Ising network of five spins with a uniform cavity mode

With Pauli matrices X, Y, Z, and no cut-off on the quanta, whose energy is the unit,
H = h + a†a + gV(a + a†), g = 0.2,
h = 0.25(Z₁ + Z₂ + Z₃ + Z₄ + Z₅) + Z₁Z₂ + Z₁Z₄ + Z₂Z₃ + Z₂Z₅ + Z₃Z₄ + Z₃Z₅ + Z₄Z₅,
V = X₁ + X₂ + X₃ + X₄ + X₅.
Enclose the lowest energy E.

Bounds, which may include a small safety margin, are rounded outwards (lower ones down, upper ones up). Gaps come from the printed numbers.

h has the lowest level −5.250. With |A|² = A†A, dropping |a + gV|² leaves h − 0.04V² ≥ −5.463, where
V² = 5 + 2(X₁X₂ + X₁X₃ + X₁X₄ + X₁X₅ + X₂X₃ + X₂X₄ + X₂X₅ + X₃X₄ + X₃X₅ + X₄X₅).
The bound ignores the commutators
C = [h, V] = 0.5i(Y₁ + Y₂ + Y₃ + Y₄ + Y₅) + 2i(Y₁Z₂ + Z₁Y₂ + Y₁Z₄ + Z₁Y₄ + Y₂Z₃ + Z₂Y₃ + Y₂Z₅ + Z₂Y₅ + Y₃Z₄ + Z₃Y₄ + Y₃Z₅ + Z₃Y₅ + Y₄Z₅ + Z₄Y₅),
D = [V, C] = −Z₁ − Z₂ − Z₃ − Z₄ − Z₅ + 8(Y₁Y₂ − Z₁Z₂ + Y₁Y₄ − Z₁Z₄ + Y₂Y₃ − Z₂Z₃ + Y₂Y₅ − Z₂Z₅ + Y₃Y₄ − Z₃Z₄ + Y₃Y₅ − Z₃Z₅ + Y₄Y₅ − Z₄Z₅),
C†C = 57.25 + 4Z₁ + 6(Z₂ + Z₃ + Z₄ + Z₅) + 8(X₁X₂ + X₁X₄ + X₂X₃ + Z₂Z₃ + X₂X₅ + Z₂Z₅ + X₃X₄ + Z₃Z₄ + X₃X₅ + X₄X₅ + Z₄Z₅) + 0.5(Y₁Y₂ + Y₁Y₄) + 16.5(Y₁Y₃ + Y₁Y₅ + Y₃Y₅) + 16(Z₁Z₃ + Z₁Z₅ + Z₃Z₅) + 8.5(Y₂Y₃ + Y₂Y₅ + Y₃Y₄ + Y₄Y₅) + 24.5Y₂Y₄ + 24Z₂Z₄ + 2(Y₁Y₂Z₃ + Z₁Y₂Y₃ + Y₁Y₂Z₄ + Y₁Z₂Y₄ + Y₁Y₂Z₅ + Z₁Y₂Y₅ + Y₁Z₃Y₄ + Z₁Y₃Y₄ + Y₁Y₃Z₅ + Y₁Z₃Y₅ + Y₁Y₄Z₅ + Z₁Y₄Y₅ + Y₂Y₃Z₄ + Z₂Y₃Y₄ + Y₂Z₄Y₅ + Z₂Y₄Y₅) + 4(Y₁Z₂Y₃ + Z₁Y₂Y₄ + Y₁Z₂Y₅ + Y₁Y₃Z₄ + Y₁Z₄Y₅ + Y₂Z₃Y₄ + Y₂Y₃Z₅ + Y₂Z₃Y₅ + Z₂Y₃Y₅ + Y₂Y₄Z₅ + Y₃Y₄Z₅ + Y₃Z₄Y₅ + Z₃Y₄Y₅) + 8(Y₁Y₂Z₃Z₄ + Y₁Z₂Z₃Y₄ + Z₁Y₂Y₃Z₄ + Z₁Z₂Y₃Y₄ + Y₁Z₂Y₃Z₅ + Y₁Z₂Z₃Y₅ + Z₁Y₂Y₃Z₅ + Z₁Y₂Z₃Y₅ + Y₁Y₂Z₄Z₅ + Y₁Z₂Y₄Z₅ + Z₁Y₂Z₄Y₅ + Z₁Z₂Y₄Y₅ + Y₁Y₃Z₄Z₅ + Y₁Z₃Z₄Y₅ + Z₁Y₃Y₄Z₅ + Z₁Z₃Y₄Y₅ + Y₂Y₃Z₄Z₅ + Y₂Z₃Z₄Y₅ + Z₂Y₃Y₄Z₅ + Z₂Z₃Y₄Y₅) + 16(Y₁Z₂Y₃Z₄ + Z₁Y₂Z₃Y₄ + Y₁Z₂Z₄Y₅ + Z₁Y₂Y₄Z₅ + Y₂Z₃Y₄Z₅ + Z₂Y₃Z₄Y₅).

Eigenstates have ⟨[H, Va]⟩ = ⟨(C − V)a − gV²⟩ = 0. Adding cg times this and its adjoint turns the square into |a + g(1 − c)V − gcC|², and leaves h − g²[(1 + c²)V² − c(1 − c)D + c²C†C]. Its lowest level, a lower bound on E for any c, is at least −5.392 at c = 0.05, −5.350 at 0.1, −5.335 at 0.15, −5.349 at 0.2 and −5.391 at 0.25 (near the best of eleven values tried, 9 ms in all). For c = 0.15 the operator is
h − 0.0409V² + 0.0051D − 0.0009C†C.

The adiabatic bound works with the coordinate q = (a + a†)/2 instead. The zero-point energy of an oscillator of frequency κ gives a†a ≥ (1 − κ²)q² − (1 − κ)/2, and what is left can be minimized at each q. The lowest level of h + 0.4qV is concave in q, so it lies above its chords, and its slope is at most 2 in size. At q = 0, ±0.2, …, ±1.2 it is at least −5.251, −5.259, −5.286, −5.33, −5.392, −5.472, −5.569. With κ = 0.7 the worst piece is −5.251 − 0.04q + 0.51q² − 0.15, at q ≈ 0.039, so E ≥ −5.402. A finer and wider grid gives −5.326 at κ = 0.85, and a coherent state at q = 0 gives E ≤ −5.249.

Ritz gives −5.2925 with 1 quantum, −5.29527 with 2 and −5.2954968 with 4. From below, E ≥ x if every 32×32 pivot Fₙ = h + n − x − (n + 1)g²VFₙ₊₁⁻¹V is positive, where a completed square shows Fₙ ≥ n/2 for large n. With that and Ritz at 16 quanta, E is in [−5.2954979, −5.2954978] (40 ms). Relative to the shift from h's level (≈ 0.0455) the gaps are 368% (square), 87% (commutator) and 67% (adiabatic).

uncertified means | h | V² | D | C†C
lowest level at c = 0 | −5.24 | 5.67 | 42.57 | 90.61
at c = 0.15 | −5.24 | 5.42 | 41.79 | 91.37
Ritz state, with ⟨a†a⟩ ≈ 0.014 | −5.21 | 5.23 | 40.95 | 93.46

As g varies, with the lower bounds on the left:
g | square | commutator (c) | adiabatic (κ) | E | coherent state
0.05 | −5.263 | −5.255 (0.15) | −5.256 (0.99) | [−5.253, −5.252] | −5.249
0.1 | −5.301 | −5.271 (0.15) | −5.271 (0.96) | [−5.261, −5.260] | −5.249
0.15 | −5.367 | −5.297 (0.15) | −5.291 (0.92) | [−5.275, −5.274] | −5.249
0.2 | −5.463 | −5.335 (0.15) | −5.326 (0.85) | [−5.296, −5.295] | −5.249
0.3 | −5.776 | −5.463 (0.15) | −5.426 (0.65) | [−5.365, −5.364] | −5.249
0.4 | −6.369 | −5.767 (0.15) | −5.657 (0.2) | [−5.530, −5.529] | −5.249